Four-photon Rabi model: can a converged truncation be trusted?

A doublet (σz = ±1, σ₊ = σ₋† = |↑⟩⟨↓|) couples to an untruncated oscillator a. In units of a's quantum,
H = a†a + 2.5σz + 0.01(a⁴ + a†⁴)(σ₊ + σ₋).
Among the states that H connects to |2,↓⟩ (two quanta), the lowest level seems to settle when a few are kept. Is that plateau the sector's ground energy?

Bounds are rounded outwards (lower ones down, upper ones up).

a⁴σ₊ annihilates |2,↓⟩, and a†⁴σ₊ and a†⁴σ₋ alternately generate |2,↓⟩, |6,↑⟩, |10,↓⟩, |14,↑⟩, |18,↓⟩, …. In this chain d(n) = ⟨n|H|n⟩ and β(n) = ⟨n−1|H|n⟩², counting sites from 0.
|8j+2,↓⟩: d(2j) = (8j+2) − 2.5 = 8j − 0.5, β(2j) = 0.0001(8j+2)(8j+1)(8j)(8j−1).
|8j+6,↑⟩: d(2j+1) = (8j+6) + 2.5 = 8j + 8.5, β(2j+1) = 0.0001(8j+6)(8j+5)(8j+4)(8j+3).
Thus d = −0.5, 8.5, 7.5, 16.5, 15.5, 24.5, 23.5, 32.5, … and β = 0, 0.036, 0.504, 2.4024, 7.344, 17.556, 35.88, 65.772, ….

Cut after sites 1, 2, 3, 4, 6 and 8, the chain gives the upper bounds −0.50399822, −0.50402636, −0.50402687, −0.50402689, −0.50402689 and −0.50402689.

Further along, a flat wave of alternating sign has about this energy:
n | (d(n) + d(n+1))/2 | β(n+1) | β(n+2) | mean d minus both √β
2 | 12 | 2.4024 | 7.344 | 7.74
4 | 20 | 17.556 | 35.88 | 9.82
10 | 44 | 391.644 | 552.72 | 0.700
20 | 84 | 5096.532 | 6132.456 | −65.7
40 | 164 | 73218.948 | 80604.888 | −390
100 | 404 | 2677117.716 | 2784593.064 | −2901

Far out, d grows as 8j and √β as 0.64j². Put the amplitudes 1, −1, … on the 2 sites from n = 2j, which have one link between them. The energy is (Σd − 2Σ√β)/2:
j | Σd | Σ√β ≥ | energy ≤
2 | 40 | 4.18 | 15.9
10 | 168 | 71.38 | 12.7
20 | 328 | 270.58 | −106.5
40 | 648 | 1052.98 | −728.9
200 | 3208 | 25744.18 | −24140.1
Its leading term is (0 − 2·0.64/2)j² ≈ −0.640j², which tends to −∞. So H has no lower bound in this sector, and −0.50402689 is not a ground-state energy.

Longer cuts give −0.50402689 after site 12, −24.95 after site 20 and −276 after site 40.